Bottom of the lowest band, from local energies, in a rectangular lattice with plane group p2mm

A particle in the infinite continuum has H = −∇² + V, where

V = 2.5 C₁ + 2 C₂
C₁ = cos y
C₂ = cos x cos y

The coordinates are the phases bᵢ·r of the cell's reciprocal basis, so ∇² = ∂x² + 1.5∂y², with energies in units of ħ²b₁²/2m. Reciprocal vectors G = (h, j) have integer entries, and |G|² = h² + 1.5j². Bound the least energy E₀, which is measured from V's mean.

Bounds are rounded outwards (lower ones down, upper ones up). Percentages come from the printed numbers.

Term by term, V ≥ v = −(2.5×1 + 2×1) = −4.5. To improve on E₀ ≥ −4.5, write H = (∇ + ∇S)†·(∇ + ∇S) + ε, with S real and periodic. Here ε = V + ∇²S − |∇S|² is the local energy of exp(−S). The first term is nonnegative and annihilates exp(−S), so min ε ≤ E₀ ≤ max ε (Barta).

Build S from C₁ and C₂. Each symmetrized wave C below has −∇²C = tC, so its coefficient in ∇Cᵢ·∇Cⱼ is that in CᵢCⱼ times (tᵢ + tⱼ − t)/2.

wave | t | size at most
C₁ | 1.5 | 1
C₂ | 2.5 | 1
C₃ = cos x | 1 | 1
C₄ = cos 2x | 4 | 1
C₅ = cos 2y | 6 | 1
C₆ = cos x cos 2y | 7 | 1
C₇ = cos 2x cos 2y | 10 | 1

C₁² = 1/2 + (1/2) C₅, so |∇C₁|² = 3/4 − (3/4) C₅
C₁C₂ = (1/2) C₃ + (1/2) C₆, so ∇C₁·∇C₂ = (3/4) C₃ − (3/4) C₆
C₂² = 1/4 + (1/4) C₄ + (1/4) C₅ + (1/4) C₇, so |∇C₂|² = 5/8 + (1/8) C₄ − (1/8) C₅ − (5/8) C₇

For S = s₁C₁ + s₂C₂, ε has mean −0.75 s₁² − 0.625 s₂², and its terms include C₁ times 2.5 − 1.5 s₁ and C₂ times 2 − 2.5 s₂.

The coefficients 5/3 and 0.8 would make ∇²S cancel V. Tuned for a term-by-term estimate, S = 0.8 C₂ gives
ε = −0.4 + 2.5 C₁ − 0.08 C₄ + 0.08 C₅ + 0.4 C₇.
The waves add up to at most 3.060 in size, so E₀ ≥ −3.46.

Tuned for the true minimum, S = 0.39 C₁ + 0.66 C₂ gives
ε = −0.386325 + 1.915 C₁ + 0.35 C₂ − 0.3861 C₃ − 0.05445 C₄ + 0.168525 C₅ + 0.3861 C₆ + 0.27225 C₇.
At (π/2, π), ε ≈ −2.35, and subdivision proves −2.43 ≤ ε ≤ 2.3 everywhere.

Since min ε is concave in S, it can be maximized numerically, and then proved by subdivision. The listed waves join S in order of their terms' sizes in the last ε above. The shortfall is measured from the upper end of −1.95735 ≤ E₀ ≤ −1.95734, which Ritz's method and a Schur complement give in 511 fully symmetric functions (the ground state is positive, so it has that symmetry).

waves in S | rounded coefficients of C₁, C₂ | E₀ ≥ | relative shortfall | time
C₁ and C₂ | 0.39, 0.66 | −2.428 | 24% | 32 ms
+ C₃, C₆ | 0.93, 0.48 | −2.106 | 7.6% | 40 ms
+ C₄, C₅, C₇ | 1.1, 0.27 | −2.025 | 3.5% | 64 ms
+ 7 more from the previous row's ε | 1.3, 0.37 | −1.974 | 0.85% | 0.2 s
+ 14 more from the previous row's ε | 1.3, 0.43 | −1.9611 | 0.19% | 0.9 s

Add one wave to C₁ and C₂ and optimize again. C₃ with a rounded coefficient of −0.66 gives E₀ ≥ −2.223 (removing 44% of the shortfall), C₄ with −0.060 gives −2.360 (14%), C₅ with 0.061 gives −2.353 (16%), C₆ with 0.069 gives −2.277 (32%) and C₇ with 0.041 gives −2.254 (37%).

Second-order perturbation theory gives −2.5²×(1/2)/1.5 − 2²×(1/4)/2.5 ≈ −2.483, which is provably too low, by about 27% of |E₀|.